Temple's inequality for hard-core bosons on a graph of six sites and eight bonds

The bonds ⟨ij⟩ are 1–2, 1–3, 2–3, 2–4, 3–5, 3–6, 4–6, 5–6. N bosons, at most one to a site, have H = Σ [V nᵢnⱼ − t(bᵢ†bⱼ + bⱼ†bᵢ)]. Enclose the lowest eigenvalue E₀ for
  (a) N = 4; t = 3; V = −4
  (b) N = 4; t = 3; V = 8

Bounds on energies and overlaps are rounded outwards (lower ones down, upper ones up). Percentages come from the rounded numbers as printed.

(a) No off-diagonal element is positive, so by Perron–Frobenius some ground state is nonnegative and has every symmetry. Up to the site permutation (1 5)(2 6), the amplitudes (with their weights) are ψ₁ on 111100 (2), ψ₂ on 111010 (2), ψ₃ on 111001 (2), ψ₄ on 110110 (2), ψ₅ on 110101 (2), ψ₆ on 110011 (1), ψ₇ on 101110 (1), ψ₈ on 101101 (2), ψ₉ on 011101 (1). The weight w counts the configurations that share an amplitude. H is symmetric for the squared norm Σ wψ², and ⟨H⟩ = Σ wψ(Hψ)/Σ wψ². On the amplitudes, H acts as
  (Hψ)₁ = −16ψ₁ − 3ψ₃ − 3ψ₄ − 3ψ₅
  (Hψ)₂ = −16ψ₂ − 3ψ₃ − 3ψ₆ − 3ψ₇
  (Hψ)₃ = −3ψ₁ − 3ψ₂ − 16ψ₃ − 3ψ₆ − 3ψ₈
  (Hψ)₄ = −3ψ₁ − 8ψ₄ − 3ψ₅ − 3ψ₆ − 3ψ₇ − 3ψ₈
  (Hψ)₅ = −3ψ₁ − 3ψ₄ − 12ψ₅ − 3ψ₈ − 3ψ₉
  (Hψ)₆ = −6ψ₂ − 6ψ₃ − 6ψ₄ − 8ψ₆
  (Hψ)₇ = −6ψ₂ − 6ψ₄ − 8ψ₇ − 6ψ₈
  (Hψ)₈ = −3ψ₃ − 3ψ₄ − 3ψ₅ − 3ψ₇ − 12ψ₈ − 3ψ₉
  (Hψ)₉ = −6ψ₅ − 6ψ₈ − 16ψ₉

Delete row and column 8. What is left maps (4, 5, 5, 3, 3, 5, 3, 3) to (−97, −119, −122, −69, −66, −118, −72, −66), so none of its levels is below the smallest entry-by-entry ratio of the second vector to the first (Barta). By interlacing, the second level of these equations is at least β = −122/5. Then ⟨(H − E₀)(H − β)⟩ ≥ 0 gives E₀ ≥ ⟨H⟩ − σ²/(β − ⟨H⟩), for a state of variance σ² with ⟨H⟩ < β (Temple), while E₀ ≤ ⟨H⟩.

ψ = (3, 3, 4, 3, 3, 3, 3, 4, 4) has Hψ = (−78, −78, −103, −72, −78, −84, −84, −99, −106), and
  ⟨ψ|ψ⟩ = 18 + 18 + 32 + 18 + 18 + 9 + 9 + 32 + 16 = 170
  ⟨ψ|Hψ⟩ = −468 − 468 − 824 − 432 − 468 − 252 − 252 − 792 − 424 = −4380
  ⟨Hψ|Hψ⟩ = 12168 + 12168 + 21218 + 10368 + 12168 + 7056 + 7056 + 19602 + 11236 = 113040
So ⟨H⟩ = −4380/170 = −438/17 ≤ −25.7647 and σ² = 113040/170 − (4380/170)² ≈ 1.1211. In terms of the three sums, Temple's bound is (β⟨ψ|Hψ⟩ − ⟨Hψ|Hψ⟩)/(β⟨ψ|ψ⟩ − ⟨ψ|Hψ⟩), so E₀ ≥ [−(122/5)·(−4380) − 113040]/[−(122/5)·170 + 4380] = −771/29 ≥ −26.5863.

ψ = (11, 12, 15, 10, 11, 13, 12, 14, 15) has Hψ = (−284, −312, −390, −263, −282, −326, −312, −357, −390), and
  ⟨ψ|ψ⟩ = 242 + 288 + 450 + 200 + 242 + 169 + 144 + 392 + 225 = 2352
  ⟨ψ|Hψ⟩ = −6248 − 7488 − 11700 − 5260 − 6204 − 4238 − 3744 − 9996 − 5850 = −60728
  ⟨Hψ|Hψ⟩ = 161312 + 194688 + 304200 + 138338 + 159048 + 106276 + 97344 + 254898 + 152100 = 1568204
So ⟨H⟩ = −60728/2352 = −7591/294 ≤ −25.8197 and σ² = 1568204/2352 − (60728/2352)² ≈ 0.0951. Then E₀ ≥ [−(122/5)·(−60728) − 1568204]/[−(122/5)·2352 + 60728] ≥ −25.8867. This state's squared overlap with the ground state is at least (β − ⟨H⟩)/(β − E₀) (Eckart), and so by the lower bound at least 0.954.

Hence −25.8867 ≤ E₀ ≤ −25.8197, a gap of 0.68% of the trial energy's depth below the best unsymmetrized configuration (at −16). Numerically (uncertified) E₀ ≈ −25.8240, so the lower bound has 94% of the slack.

(b) Now
  (Hψ)₁ = 32ψ₁ − 3ψ₃ − 3ψ₄ − 3ψ₅
  (Hψ)₂ = 32ψ₂ − 3ψ₃ − 3ψ₆ − 3ψ₇
  (Hψ)₃ = −3ψ₁ − 3ψ₂ + 32ψ₃ − 3ψ₆ − 3ψ₈
  (Hψ)₄ = −3ψ₁ + 16ψ₄ − 3ψ₅ − 3ψ₆ − 3ψ₇ − 3ψ₈
  (Hψ)₅ = −3ψ₁ − 3ψ₄ + 24ψ₅ − 3ψ₈ − 3ψ₉
  (Hψ)₆ = −6ψ₂ − 6ψ₃ − 6ψ₄ + 16ψ₆
  (Hψ)₇ = −6ψ₂ − 6ψ₄ + 16ψ₇ − 6ψ₈
  (Hψ)₈ = −3ψ₃ − 3ψ₄ − 3ψ₅ − 3ψ₇ + 24ψ₈ − 3ψ₉
  (Hψ)₉ = −6ψ₅ − 6ψ₈ + 32ψ₉

Delete row and column 4. What is left maps (1, 2, 2, 1, 5, 5, 2, 1) to (23, 28, 34, 12, 56, 56, 21, 14), so β = 21/2.

ψ = (1, 1, 1, 4, 1, 3, 4, 2, 1) has Hψ = (14, 8, 11, 31, 0, 12, 22, 15, 14), and
  ⟨ψ|ψ⟩ = 2 + 2 + 2 + 32 + 2 + 9 + 16 + 8 + 1 = 74
  ⟨ψ|Hψ⟩ = 28 + 16 + 22 + 248 + 36 + 88 + 60 + 14 = 512
  ⟨Hψ|Hψ⟩ = 392 + 128 + 242 + 1922 + 144 + 484 + 450 + 196 = 3958
So ⟨H⟩ = 512/74 = 256/37 ≤ 6.9190 and σ² = 3958/74 − (512/74)² ≈ 5.6150. Then E₀ ≥ [(21/2)·512 − 3958]/[(21/2)·74 − 512] = 1418/265 ≥ 5.3509.

ψ = (3, 4, 3, 14, 5, 14, 16, 7, 3) has Hψ = (30, 29, 12, 89, 39, 98, 106, 45, 24), and
  ⟨ψ|ψ⟩ = 18 + 32 + 18 + 392 + 50 + 196 + 256 + 98 + 9 = 1069
  ⟨ψ|Hψ⟩ = 180 + 232 + 72 + 2492 + 390 + 1372 + 1696 + 630 + 72 = 7136
  ⟨Hψ|Hψ⟩ = 1800 + 1682 + 288 + 15842 + 3042 + 9604 + 11236 + 4050 + 576 = 48120
So ⟨H⟩ = 7136/1069 ≤ 6.6754 and σ² = 48120/1069 − (7136/1069)² ≈ 0.4531. Then E₀ ≥ [(21/2)·7136 − 48120]/[(21/2)·1069 − 7136] ≥ 6.5569. This state's squared overlap with the ground state is at least 0.969.

Hence 6.5569 ≤ E₀ ≤ 6.6754, a gap of 1.3% of the trial energy's depth below the best unsymmetrized configuration (at 16). Numerically E₀ ≈ 6.6560, so the lower bound has 84% of the slack.